The low levels of Li₅H₅¹⁹⁺ as a 5-pointed star

Nuclei 1–5 (charge 1) are at height z = 0, 0.425 from the z axis, at azimuths 0°, 72°, …, 288°; nuclei 6–10 (charge 3) are at height z = 0, 0.725 from the z axis, at azimuths 36°, 108°, …, 324°. They are held fixed. An electron in ℝ³, at distances r₁, …, r₁₀ from them, has H = −½Δ − 1/r₁ − … − 1/r₅ − 3/r₆ − … − 3/r₁₀ in atomic units. Which levels lie below −16.245, and in what order?

Bounds are rounded outwards (lower ones down, upper ones up). Gaps come from the printed bounds.

The point group D₅h makes the sites within {1–5} and {6–10} equivalent. Its 8 symmetry sectors are named here by a function that belongs to each, about the centroid, (s) being the invariant one and φ the azimuth; (x,y), (xy), (xz) and (xyz) are 2-fold. The second level of (s) is called 2(s). One s orbital on each of the 10 sites spans 2×(s), 2×(x,y) and 2×(xy), and the 30 p orbitals span 2×(s), 4×(x,y), 2×(z), 4×(xy), 2×(xz), 2×(xyz) and 2×(sin 5φ).

The table gives the distances Rᵢⱼ and, from their unrounded values, the potential of the other charges Zⱼ and ⟨H⟩ (rounded up) in each nucleus's own 1s orbital.
site | to 1–5 | to 6–10 | Σ Zⱼ/Rᵢⱼ | 1s energy
1 | 0.4996 (×2), 0.808 (×2) | 0.456 (×2), 0.947 (×2), 1.15 | 28.6 | −15.8
6 | 0.456 (×2), 0.947 (×2), 1.15 | 0.852 (×2), 1.38 (×2) | 18.8 | −22.3

By Birman–Schwinger, the levels below −(5.7)²/2 are as many as the eigenvalues above 5.7 of Σ ZᵢPᵢₙ/n, where Zᵢ is site i's charge and Pᵢₙ projects on its shell n of Sturmians (hydrogen orbitals with exponent 5.7) in the inner product of −½Δ + 16.245. Past shell N, replacing 1/n by 0 can only lower that count, and by 1/(N+1) only raise it. The larger count is finite once 20/(N+1) < 5.7, from N = 3 on. Interval arithmetic gives these numbers of levels in each sector, and of states in all:
N | (s) | (x,y) | (z) | (xy) | others | states | time
2 | ≥0 | ≥0 | ≥0 | ≥0 | ≥0 | ≥0 | 10 ms
3 | 1–3 | 0–3 | 0–1 | 0–3 | 0–2 | 1–20 | 60 ms
4 | 1–2 | 1–2 | 0–1 | 0–2 | 0 | 3–11 | 80 ms
6 | 2 | 1 | 1 | 1 | 0 | 7 | 0.2 s
So exactly 7 states, not counting spin, lie below −16.245.

Moving the exponent from 5.7 until a count changes encloses each level E.
level | N=4 (0.2 s) | N=8 (0.5 s) | N=13 (3.7 s) | functions | last gap/(−E)
1(s) | [−28.2, −24.7] | [−27.42, −27.27] | [−27.380, −27.349] | 504 | 0.1%
2(s) | [−20.1, −12.7] | [−18.06, −17.66] | [−17.953, −17.883] | 504 | 0.4%
1(x,y) | [−25.6, −19.2] | [−24.06, −23.75] | [−23.980, −23.914] | 910 | 0.3%
1(z) | [−18.7, −15.8] | [−18.246, −18.203] | [−18.2396, −18.2364] | 406 | 0.02%
1(xy) | [−23.0, −12.6] | [−20.03, −19.41] | [−19.87, −19.73] | 910 | 0.7%
Of 9 pairs of levels in different sectors, these columns order 3, 9 and 9. N = 13 proves 1(s) < 1(x,y) < 1(xy) < 1(z) < 2(s).

The first excitation, to 1(x,y), costs between 3.36 and 3.47.

With all lengths times 0.5, N = 13 gives 1(s) in [−47.487, −47.468], 1(x,y) in [−36.118, −36.080], 1(xy) in [−23.926, −23.870], 1(z) in [−27.4985, −27.4961] and 2(s) in [−23.3310, −23.3211]. So on the way 1(xy) crosses 1(z).